Barta's bound for the Heisenberg model on a 14-site fragment of the honeycomb lattice

For 14 spins 1/2, H = Σ Sᵢ·Sⱼ over 15 bonds: 1–2, 1–5, 2–6, 3–7, 4–5, 4–9, 5–10, 6–7, 6–11, 8–9, 8–12, 9–13, 10–11, 10–14, 13–14. Bound the lowest energy E with total Sᶻ = 0, and the step from E to the lowest energy with Sᶻ = 1.

Bounds are rounded outwards (lower ones down, upper ones up) unless marked “about”. Errors and the step's range come from the printed bounds.

Rotating the sublattice {1,3,4,6,8,10,13} by π about z (Marshall) makes every exchange element −1/2, so E ≥ min Hψ/ψ for any ψ > 0 on the 3432 configurations with 7 spins down. By Lieb–Mattis the ground state has spin (7 − 7)/2 = 0, so E is its energy. If a counts antiparallel bonds, ψ = 1 has Hψ/ψ = 3.75 − a. As a is at most 15 and averages 15×2×7×7/(14×13) = 105/13, −11.25 ≤ E ≤ −4.326.

Take ψ = tᵃ with t = 1.38. Exchanging an antiparallel bond's spins adds −½t^(the change in a) to the diagonal energy. The worst configuration at each a:
a | configurations | down spins of the worst | Hψ/ψ
15 | 2 | {1,3,4,6,8,10,13} | −3.75 − ½(2t⁻¹ + 2t⁻² + 10t⁻³ + t⁻⁴) ≥ −7.041
14 | 4 | {1,4,6,7,8,10,13} | −3.25 − ½(t + 3t⁻¹ + 2t⁻² + 7t⁻³ + t⁻⁴) ≥ −7.022
13 | 20 | {1,4,6,7,10,12,13} | −2.75 − ½(2t + 4t⁻¹ + 2t⁻² + 4t⁻³ + t⁻⁴) ≥ −7.004
12 | 84 | {1,3,5,6,8,10,13} | −2.25 − ½(t³ + 1 + 6t⁻¹ + t⁻² + 3t⁻³) ≥ −7.072
11 | 222 | {1,5,7,9,11,12,13} | −1.75 − ½(2t² + 1 + 8t⁻¹) ≥ −7.053
10 | 448 | {2,3,5,8,9,10,11} | −1.25 − ½(t³ + 4t + 4t⁻¹ + t⁻²) ≥ −7.036
9 | 644 | {1,3,6,8,9,11,13} | −0.75 − ½(2t³ + t² + 2t + 3t⁻¹ + t⁻²) ≥ −7.060
8 | 696 | {1,3,5,8,9,10,11} | −0.25 − ½(2t³ + t² + 4t + t⁻¹) ≥ −6.953
7 | 602 | {2,3,4,6,9,11,13} | 0.25 − ½(3t³ + 2t² + t + t⁻¹) ≥ −6.649
6 | 412 | {1,3,5,8,10,11,12} | 0.75 − ½(4t³ + t² + t) ≥ −6.149
5 | 224 | {1,3,4,5,7,9,13} | 1.25 − ½(t⁴ + 2t³ + 2t²) ≥ −5.096
4 | 52 | {3…7,10,11} | 1.75 − ½(4t³) ≥ −3.507
3 | 22 | {1…7} | 2.25 − ½(t⁴ + 2t³) ≥ −2.192
So E ≥ −7.072. Raising t worsens the row a = 9, and lowering it a = 12. Numerically, those values of a hold 6.8% and 23% of the true state's weight.

For comparison, H is the sum of the stars of 1, 2 and 3 bonds around {1,3,4,6,8,10,13}, with the minima −(1 + 2)/4, −(2 + 2)/4 and −(3 + 2)/4, so E ≥ −0.75 − 4×1 − 2×1.25 = −7.25.

The eigenvector certifies −6.49205 ≤ E ≤ −6.49204. Barta's and Rayleigh's bounds, each optimized, with parameters counted after symmetry and errors relative to that upper end:
  tᵃ (1 parameter): −7.071 (8.9%) and −6.105 (6.0%)
  a factor per bond (8 parameters): −6.946 (7.0%) and −6.335 (2.4%)
  + pairs at distance 2 (18 parameters, 0.1 s): −6.860 (5.7%) and −6.403 (1.4%)
  + all pairs (42 parameters, 0.3 s): −6.652 (2.5%) and −6.480 (0.19%)
Rayleigh's best t is about 1.635, and at its unrounded value Barta's bound is about −10.1.

With 6 spins down, such functions give [−6.308, −6.049]. So by them alone the singlet–triplet gap lies between −6.308 + 6.48 = 0.172 and −6.049 + 6.652 = 0.603. That sector's eigenvector certifies [−6.07050, −6.07049], and the two eigenvectors narrow the difference to [0.42154, 0.42156].